The head of the 1 ← 0 band of ²⁰⁸Pb²⁸Si

For the ³Σ⁻ state of ²⁰⁸Pb²⁸Si, with electron spin ignored, let ρ = r/(2.592 Å) > 0 be the scaled bond length and z = 1 − 1/ρ. At rotational quantum number J, in cm⁻¹,

H_J = 0.1017(−d²/dρ² + J(J + 1)/ρ²) + V, V = 246800z² − 240000z³ − 326000z⁴ − 672000z⁵ + 13000000z⁶.

The constant B = 0.1017 belongs to the reduced mass 24.66 u. V was fitted to CCSD(T)/def2-TZVPP energies from 2.35 to 2.98 Å (rms error 1 cm⁻¹ about its unrounded minimum) and made to keep a single well outside that range; the rounded numbers define H_J.

Its eigenvalues are E(v, J), v = 0, 1, …. The R branch has lines R(J) = E(1, J + 1) − E(0, J). Find a J at which they stop rising and turn back, and prove it. All claims are about this model, not about experiment.

Bounds, including derived ones, are rounded outwards (lower ones down, upper ones up). Widths come from the rounded bounds, not all of which are printed.

An uncertified grid solution has rotational constants B₀ = 0.1015061 and B₁ = 0.1011165. With m = J + 1 the lines are then near 314.92 + 0.2026226m − 0.0003896m², highest at J ≈ 259.0. The centrifugal term −4Dm³, with D = 0.1017²/246800 = 4.19×10⁻⁸, moves this to 225.8, and the grid's own lines peak at J = 219. A proof needs opposite signs for

R(219) − R(218) = E(1, 220) − E(1, 219) − E(0, 219) + E(0, 218),
R(220) − R(219) = E(1, 221) − E(1, 220) − E(0, 220) + E(0, 219).

Upper bounds alone decide neither. Sharp lower bounds up to v = 1 need a rough one on v = 2. Sturm's theorem gives V ≥ 194000(z + 0.0037)² − 14 on z < 1. This Kratzer potential has the exact levels 194000·1.0037²·(1 − g/n²) − 14, with g = 194000/0.1017 = 1907571.29 and n = v + ½ + √(g + (J + ½)²). Hence E(2, 218) ≥ 5437.8 (n = 1400.825262), E(2, 219) ≥ 5480.3 (n = 1400.981869), E(2, 220) ≥ 5523 (n = 1401.139174) and E(2, 221) ≥ 5565.8 (n = 1401.297175).

At J = 220, the 2 functions ρ^(1519.3 + k) exp(−1485ρ), k = 0, 1, have Ritz values θ = 4994.140, 5289.810, rounded up. The residuals (H − θᵢ)φᵢ of the Ritz vectors have the Gram matrix

G ≈ [13.37, −2.641; −2.641, 52.07].

The distances to 5523 are d = 528.9, 233.2. Lehmann's lower bounds are the eigenvalues of the matrix form of Temple's formula,

θᵢδᵢⱼ − Gᵢⱼ/√(dᵢdⱼ) ≈ [4994.114, 0.008; 0.008, 5289.587],

namely E(0, 220) ≥ 4994.114 and E(1, 220) ≥ 5289.586.

The table's first two rows take their upper bounds from ρ^1519.3 to ρ^1520.3, times exp(−1485ρ), and each later row adds one power at either end. Widths of enclosures are relative to 2B = 0.2034, the spacing of lines near the band's origin. Bounds that are not printed are kept to 7 decimals. Lehmann's times leave out optimizing the Kratzer potential and the exponents.

lower bounds | width of E(0, 220) | width of E(1, 220) | R(219) − R(218) | R(220) − R(219) | time
Kratzer | 7090% | 18800% | [−53, 53] | [−53, 53] | 200 ms
Lehmann, 2 functions | 13% | 110% | [−0.27, 0.26] | [−0.26, 0.28] | 30 ms
Lehmann, 4 functions | 0.030% | 108% | [−0.22, 0.23] | [−0.23, 0.23] | 30 ms
Lehmann, 6 functions | 0.0030% | 0.047% | [0.00072, 0.00094] | [−0.00036, −0.00016] | 30 ms
Lehmann, 8 functions | 4.9×10⁻⁵% | 0.0014% | [0.0008265, 0.0008318] | [−0.0002654, −0.0002591] | 30 ms
Lehmann, 10 functions | 4.9×10⁻⁵% | 4.9×10⁻⁵% | [0.0008292, 0.0008296] | [−0.0002622, −0.0002618] | 50 ms

Both signs are first decided with 6 functions. The last row gives

J | E(0, J) | E(1, J + 1) | R(J)
218 | [4908.5568793, 4908.5568794] | [5247.0553770, 5247.0553771] | [338.4984976, 338.4984978]
219 | [4951.2514571, 4951.2514572] | [5289.7507842, 5289.7507843] | [338.4993270, 338.4993272]
220 | [4994.1247253, 4994.1247254] | [5332.6237904, 5332.6237905] | [338.4990650, 338.4990652]

So the R branch of ²⁰⁸Pb²⁸Si turns back at J = 219, about 23.6 cm⁻¹ above the band's origin. The rigid estimate 259.0 is 40 lines too late, and the corrected one, 225.8, is 7 lines too late.

Gaps and ratios use the printed bounds unless stated. Intermediate decimals and uncertified values are each rounded from full precision, but the formula for the lines and both estimates of J use the printed constants.